Choosing moments to bound the energy of a seven-site cluster with nine bonds in the attractive Hubbard model

The seven sites have one orbital each, and the nine bonds are 1–2–3–4–5, 1–7, 2–4, 2–5, 2–7 and 4–6. The Hamiltonian is H = −t Σ hᵢⱼ + Σ εᵢnᵢ + U Σ nᵢ↑nᵢ↓, where hᵢⱼ = Σσ (c†ᵢσ cⱼσ + h.c.) hops along a bond. Here t = −1 and U = −6, so energies are in units of |t|. The site energy εᵢ is 3 on site 2, and 0 elsewhere.

E₀ is the lowest energy of this finite lattice model with four electrons. Which of 11 families of constraints raise a lower bound on it most cheaply?

Bounds are rounded outwards (lower ones down, upper ones up). Unless stated otherwise, gaps and percentages come from the printed numbers.

The one-electron levels are −1.736, −1, −0.541, 0, 0.334, 1.403 and 4.540, so four free electrons close a shell below a gap of 0.459, at a total of −5.47. With the interaction, the best determinant found gives E₀ ≤ −13.55661, and a Lanczos vector of spin 0 over 441 determinants gives E₀ ≤ −13.96387. Their difference, 0.40726, serves as the correlation energy.

A ground state makes the matrix ⟨A†B⟩ positive semidefinite for A, B in any list of operators, and has ⟨A†(Σnᵢ − 4)⟩ = 0, so the least ⟨H⟩ under these conditions is a lower bound. The first list has 1, cᵢσ, nᵢ, nᵢ↑nᵢ↓, cᵢ↑cᵢ↓, the spins Sᵢ and their adjoints. Averaging over spin rotations and the four permutations of the sites that preserve H leaves 92 unknown moments, and the bound is −17.47221, which up to rounding is the free value plus U for two pairs. No state has the optimal moments found. They make site 1 empty, single and double with probabilities p₀ = 0.500, p₁ = 0.000 and p₂ = 0.500, for which Cauchy–Schwarz limits √(⟨h₁₂⟩² + ⟨h₁₇⟩²) to √(8p₁)(√p₀ + √p₂) = 0.00, yet they have √(0.002² + 1.999²) = 2.00.

At site 4 the equations of motion are
  [c₄↑, H] = c₂↑ + c₃↑ + c₅↑ + c₆↑ − 6n₄↓c₄↑,
  [n₄↓c₄↑, H] = −6n₄↓c₄↑ + (n₄↓c₂↑ − S⁻₄c₂↓ + c†₂↓c₄↑c₄↓) + (n₄↓c₃↑ − S⁻₄c₃↓ + c†₃↓c₄↑c₄↓) + (n₄↓c₅↑ − S⁻₄c₅↓ + c†₅↓c₄↑c₄↓) + (n₄↓c₆↑ − S⁻₄c₆↓ + c†₆↓c₄↑c₄↓).
They suggest some of these 11 candidates, each taken together with adjoints, spin-rotated images and i ↔ j:
- Hubbard operators: nᵢ↓cᵢ↑ on the 7 sites
- spin-flip hops: c†ᵢ↑cⱼ↓ on the 9 bonds
- singlet pairs: cᵢ↑cⱼ↓ − cᵢ↓cⱼ↑ on the 9 bonds
- spin-dressed electrons: Sᶻᵢcⱼ↑ + S⁻ᵢcⱼ↓ on the 9 bonds
- charge-dressed electrons: nᵢcⱼ↑ on the 9 bonds
- pair-dressed holes: c†ⱼ↓cᵢ↑cᵢ↓ on the 9 bonds
- electron triples: cᵢ↑cᵢ↓cⱼ↑ on the 9 bonds
- spin twists: Sᵢ×Sⱼ on the 9 bonds
- distant pair dressings: c†ₖ↓cᵢ↑cᵢ↓ on the 10 pairs i, k two bonds apart
- distant pairs: cᵢσ cₖσ′ on the 10 pairs i, k two bonds apart
- four-site density matrices: ρ ⪰ 0 on the 15 connected sets of four

Each round tries every candidate left. The table gives the share of the remaining gap that it closes, and in brackets the moments that it adds. Of those that close at least 2% and a third of the round's largest share, the best per added moment is kept. A row ends when its family is kept, and too large means over 3500 moments. We stop after four rounds. Figures for sets whose bounds aren't printed use unrounded values.

candidate | round 1 | round 2 | round 3 | round 4
Hubbard operators | 94% (34)
spin-flip hops | 81% (67) | 22% (56) | 14% (51) | 0% (40)
singlet pairs | 0% (52) | 0% (41) | 0% (41) | 6% (26)
spin-dressed electrons | 71% (114) | 48% (128) | 47% (174) | 56% (219)
charge-dressed electrons | 0% (111) | 74% (125)
pair-dressed holes | 0% (100) | 63% (129) | 86% (174)
electron triples | 0% (103) | 0% (91) | 0.5% (69) | 2% (22)
spin twists | 0% (15) | 0% (15) | 0% (15) | 0% (15)
distant pair dressings | 0% (94) | 6% (121) | 23% (210) | 67% (231)
distant pairs | 0% (61) | 0% (52) | 1% (52) | 0.2% (38)
four-site density matrices | too large | too large | too large | too large

round | added | moments | largest block | seconds for the kept set | E₀ ≥ | gap/correlation energy
1 | Hubbard operators | 126 | 10 | 0.05 | −14.18720 | 55%
2 | charge-dressed electrons | 251 | 21 | 0.09 | −14.02296 | 15%
3 | pair-dressed holes | 425 | 32 | 0.1 | −13.97223 | 2.1%
4 | distant pair dressings | 656 | 41 | 0.3 | −13.96663 | 0.68%

The charge-dressed electrons work together with the Hubbard operators: they raise the bound by under 0.001 in round 1, but by 0.16424 in round 2. Once the Hubbard operators are in, the gain from spin-flip hops falls from 2.829 to 0.048. Leaving one family out of the final set multiplies its gap by 1277 (Hubbard operators), 23 (charge-dressed electrons), 16 (pair-dressed holes) and 3.0 (distant pair dressings).

Here are some uncertified moments of the optima found, beside the symmetry-averaged trial state's.

moment | round 1 | round 2 | round 4 | trial state
⟨n₁⟩ | 0.743 | 0.894 | 0.989 | 0.992
⟨n₂⟩ | 0.065 | 0.034 | 0.022 | 0.020
⟨n₃⟩ | 0.472 | 0.264 | 0.188 | 0.184
⟨n₄⟩ | 1.265 | 1.410 | 1.440 | 1.444
⟨n₆⟩ | 0.240 | 0.241 | 0.184 | 0.184
⟨n₁↑n₁↓⟩ | 0.344 | 0.413 | 0.457 | 0.458
⟨n₂↑n₂↓⟩ | 0.011 | 0.003 | 0.002 | 0.002
⟨n₃↑n₃↓⟩ | 0.211 | 0.105 | 0.068 | 0.066
⟨n₄↑n₄↓⟩ | 0.557 | 0.632 | 0.647 | 0.649
⟨n₆↑n₆↓⟩ | 0.092 | 0.092 | 0.063 | 0.063
⟨h₁₂⟩ | −0.163 | −0.128 | −0.112 | −0.109
⟨h₁₇⟩ | −0.807 | −0.897 | −0.996 | −1.002
⟨h₂₃⟩ | −0.107 | −0.032 | 0.009 | 0.013
⟨h₂₄⟩ | −0.176 | −0.180 | −0.168 | −0.167
⟨h₃₄⟩ | −0.763 | −0.707 | −0.684 | −0.683
⟨h₄₆⟩ | −0.721 | −0.739 | −0.721 | −0.722

With the multipliers checked in interval arithmetic, the families kept give −13.96663 ≤ E₀ ≤ −13.96387. For other values of U, here is the bracket with the first list and Hubbard operators, and the share of it that one more family closes. Families that would need 1800 moments or more in the original model are left out.

U | −8 | −2 | 1 | 2 | 4 | 8 | 16
E₀ ≤ | −17.578 | −7.629 | −4.780 | −4.358 | −4.029 | −3.748 | −3.572
E₀ ≥ | −17.804 | −7.749 | −4.956 | −4.772 | −4.634 | −4.533 | −4.478
spin-flip hops | 26% | 31% | 0% | 0.2% | 3% | 0.1% | 0%
singlet pairs | 0% | 0% | 25% | 8% | 5% | 3% | 1%
spin-dressed electrons | 45% | 64% | 84% | 75% | 78% | 76% | 74%
charge-dressed electrons | 74% | 70% | 67% | 55% | 61% | 61% | 60%
pair-dressed holes | 66% | 61% | 66% | 33% | 26% | 14% | 6%
electron triples | 0% | 0% | 0% | 0% | 0% | 0% | 0%
spin twists | 0% | 0% | 0% | 0% | 0% | 0% | 0%
distant pair dressings | 4% | 11% | 15% | 9% | 9% | 5% | 2%
distant pairs | 0% | 0% | 0.1% | <0.1% | 2% | 2% | 1%